Ground state of a quantum tree with four Dirichlet ends

The wires are CE, EF, FI, GH, CO, EO, JO, JO of length 1; AB, BC, BD, FG, GJ of length 2. On each, the Hamiltonian is −d²/dx². At an end marked O, ψ = 0. At the vertices A to J, ψ is continuous and its outgoing slopes add up to zero. Bound the lowest level λ₁.

Bounds are rounded outwards (lower ones down, upper ones up), and the tabulated energies are rounded up. Gaps come from the printed bounds.

The total length is 18, and cutting AB, BC, BD, FI or GH would isolate a part from O, so rearrangement onto an interval with one free end gives λ₁ ≥ π²/1296 ≥ 0.00761.

The torsion function w solves −w″ = 1. Its vertex values, named after the vertices, obey Σ(own − neighbour's)/ℓ = Σℓ/2, summed over a vertex's wires, of lengths ℓ:

A − B = 2
−A + 3B − C − D = 6
−B + 5C − 2E = 4
−B + D = 2
−2C + 6E − 2F = 3
−2E + 5F − G − 2I = 4
−F + 4G − 2H − J = 5
−2G + 2H = 1
−2F + 2I = 1
−G + 5J = 4

So (A, B, C, D, E, F, G, H, I, J) = (1336, 1188, 448, 1336, 378, 575, 599, 636, 612, 179)/74.

wire | ℓ | w, with x from the first end | maximum | ∫w | ∫w²
AB | 2 | 668/37 − x²/2 | 668/37 at A | 34.7748 | 605.35
BC | 2 | 594/37 − 4x − x²/2 | 594/37 at B | 22.7748 | 276.06
BD | 2 | 594/37 + 2x − x²/2 | 668/37 at D | 34.7748 | 605.35
CE | 1 | 224/37 − 33x/74 − x²/2 | 224/37 at C | 5.6644 | 32.16
EF | 1 | 189/37 + 117x/37 − x²/2 | 7.770 at F | 6.5225 | 43.14
FG | 2 | 575/74 + 43x/37 − x²/2 | 8.446 at x = 43/37 | 16.5315 | 136.71
FI | 1 | 575/74 + x − x²/2 | 306/37 at I | 8.1036 | 65.69
GH | 1 | 599/74 + x − x²/2 | 318/37 at H | 8.4279 | 71.05
GJ | 2 | 599/74 − 68x/37 − x²/2 | 8.095 at G | 11.1802 | 67.91
CO | 1 | 224/37 − 411x/74 − x²/2 | 224/37 at C | 3.1104 | 12.73
EO | 1 | 189/37 − 341x/74 − x²/2 | 189/37 at E | 2.6374 | 9.13
JO | 1 | 179/74 − 71x/37 − x²/2 | 2.419 at J | 1.2928 | 2.16
JO | 1 | 179/74 − 71x/37 − x²/2 | 2.419 at J | 1.2928 | 2.16

For a positive function, the least value of −w″/w is a lower bound (Barta), so λ₁ ≥ 1/max w ≥ 0.05538. As a trial state, w gives λ₁ ≤ ∫w/∫w² ≈ 157.088/1929.60, at most 0.08141.

Grounding one more vertex (ψ = 0 there) gives a lowest level of at most λ₂. The new torsion function peaks at 347/43 for A, 381/49 for B, 12 for C, 347/43 for D, 31/2 for E, 33/2 for F, 381/22 for G, 809/46 for H, 703/41 for I and 609/34 for J. With B grounded it has A = 2, C = 104/49, D = 2, E = 162/49, F = 617/98, G = 713/98, H = 381/49, I = 333/49, J = 221/98 and peaks at H, so Barta gives λ₂ ≥ 0.128.

The energy of w is 157.088/1929.60 ≈ 0.08141, and its variance is 18/1929.60 − 0.08141² ≈ 0.002701. Temple's bound is 0.08141 − 0.002701/(0.128 − 0.08141), so λ₁ ≥ 0.02343, no better than Barta's 0.05538. Each further step solves −v″ = w and replaces w by v. The table gives its energy and variance, and Temple's bound both with λ₂ ≥ 0.128 and with λ₂ ≥ 0.17, which an exact count of levels proves.

step | upper | variance | lower, with 0.128 | with 0.17 | smaller gap/upper | time so far
1 | 0.08141 | 0.002701 | 0.02343 | 0.05092 | 37% | <1 ms
2 | 0.07130 | 0.000207 | 0.06764 | 0.06920 | 2.9% | 3 ms
3 | 0.069585 | 3.5×10⁻⁵ | 0.06898 | 0.06923 | 0.51% | 5 ms
4 | 0.069295 | 5.8×10⁻⁶ | 0.069196 | 0.069237 | 0.084% | 8 ms